Necessary and sufficient conditions for the well 1/(1 + r³) to bind in two dimensions

In the continuum in two dimensions, H = −∇² − g v(r) (ħ = 1, mass ½), with v(r) = 1/(1 + r³). For angular momenta m = 1, 2, 3, 4, 5, 7 and 10, bound the coupling at which the first bound state appears.

Bounds and their coefficients are rounded outwards (lower bounds down, sufficient couplings up). The table of lower bounds and the errors come from the printed numbers.

With t = ln r and λ = m, a sector binds exactly when some w(t), which stands for the radial function, has ∫(w′² + λ²w²) dt < g∫q w² dt, where q = r²v. Hölder's inequality and the sharp Sobolev inequality on the line then require g^p I(p) ≥ C(2λ)^(2p−1), with I(p) = ∫q^p dt and C = p^p Γ(p)²/((p − 1)^(p−1) Γ(2p)) (Glaser–Martin–Grosse–Thirring). p = 1 is Bargmann's condition.

I(1) = ∫ r/(1 + r³) dr ≈ 1.20920, so g ≥ 1.6539λ
I(5/4) = ∫ r^(3/2)/(1 + r³)^(5/4) dr ≈ 0.883183, so g ≥ 2.8478λ^(6/5)
I(3/2) = ∫ r²/(1 + r³)^(3/2) dr = 2/3 ≈ 0.666667, so g ≥ 3.3463λ^(4/3)
I(2) = ∫ r³/(1 + r³)² dr ≈ 0.403067, so g ≥ 3.6375λ^(3/2)
I(3) = ∫ r⁵/(1 + r³)³ dr = 1/6 ≈ 0.166667, so g ≥ 3.5088λ^(5/3)
I(4) = ∫ r⁷/(1 + r³)⁴ dr ≈ 0.0746419, so g ≥ 3.2827λ^(7/4)
I(6) = ∫ r¹¹/(1 + r³)⁶ dr = 1/60 ≈ 0.0166667, so g ≥ 2.9520λ^(11/6)
p → ∞ is Hardy's bound. q peaks at r ≈ 1.26, where dq/dr = 2r/(1 + r³) − 3r⁴/(1 + r³)² vanishes, and q ≤ 0.52914 gives g ≥ 1.8898λ².

The resulting lower bounds on g are:
m | p = 1 | 5/4 | 3/2 | 2 | 3 | 4 | 6 | ∞
1 | 1.65 | 2.84 | 3.34 | 3.637 | 3.50 | 3.28 | 2.95 | 1.88
2 | 3.30 | 6.54 | 8.43 | 10.28 | 11.139 | 11.04 | 10.51 | 7.55
3 | 4.96 | 10.6 | 14.4 | 18.9 | 21.89 | 22.448 | 22.12 | 17.0
4 | 6.61 | 15.0 | 21.2 | 29.1 | 35.3 | 37.13 | 37.48 | 30.2
5 | 8.26 | 19.6 | 28.6 | 40.6 | 51.2 | 54.8 | 56.436 | 47.2
7 | 11.5 | 29.4 | 44.8 | 67.3 | 89.8 | 98.8 | 104.5 | 92.6
10 | 16.5 | 45.1 | 72.0 | 115 | 162 | 184 | 201.1 | 188

Any trial w gives a sufficient coupling, the left side's integral over the right's. Calogero's has a kink at r = R, and the Sobolev optimizers are smooth.
m = 1: min(r/R, R/r) with R = 1.4 gives 2/0.41497, or 4.82. sech(ln(r/1.4)) gives (8/3)/0.727157, or 3.6673.
m = 2: min(r/R, R/r)² with R = 1.3 gives 4/0.24156, or 16.6. sech²(ln(r/1.4)) gives (32/5)/0.571803, or 11.193.
m = 3: min(r/R, R/r)³ with R = 1.3 gives 6/0.16832, or 35.7. sech³(ln(r/1.3)) gives (384/35)/0.487221, or 22.519.
m = 4: min(r/R, R/r)⁴ with R = 1.3 gives 8/0.12859, or 62.3. sech⁵(4 ln(r/1.3)/5) gives (4096/231)/0.470406, or 37.695.
m = 5: min(r/R, R/r)⁵ with R = 1.3 gives 10/0.10383, or 96.4. sech⁵(ln(r/1.3)) gives (5120/231)/0.392238, or 56.508.
m = 7: min(r/R, R/r)⁷ with R = 1.3 gives 14/0.074802, or 188. sech⁸(7 ln(r/1.3)/8) gives (458752/12155)/0.357139, or 105.679.
m = 10: min(r/R, R/r)¹⁰ with R = 1.3 gives 20/0.052612, or 381. sech⁸(5 ln(r/1.3)/4) gives (131072/2431)/0.259015, or 208.17.

A validated node count gives the true thresholds, and relative errors are measured from the middle of its interval. The table has them for the better upper bound and for the best finite p above. Its last columns share out the latter's loss, unless that is negligible, between the two inequalities, in the true state (uncertified).
m | between | upper bound's error | p | its error | Hölder's share | Sobolev's
1 | 3.65998 and 3.65999 | 0.20% | 2 | 0.63% | 77% | 23%
2 | 11.1760 and 11.1761 | 0.15% | 3 | 0.33% | 75% | 25%
3 | 22.4923 and 22.4924 | 0.12% | 4 | 0.20% | 74% | 26%
4 | 37.5971 and 37.5972 | 0.26% | 6 | 0.31% | 59% | 41%
5 | 56.4861 and 56.4862 | 0.039% | 6 | 0.089% | 72% | 28%
7 | 105.6106 and 105.6107 | 0.065% | 6 | 1.1% | 57% | 43%
10 | 207.653 and 207.654 | 0.25% | 6 | 3.2% | 55% | 45%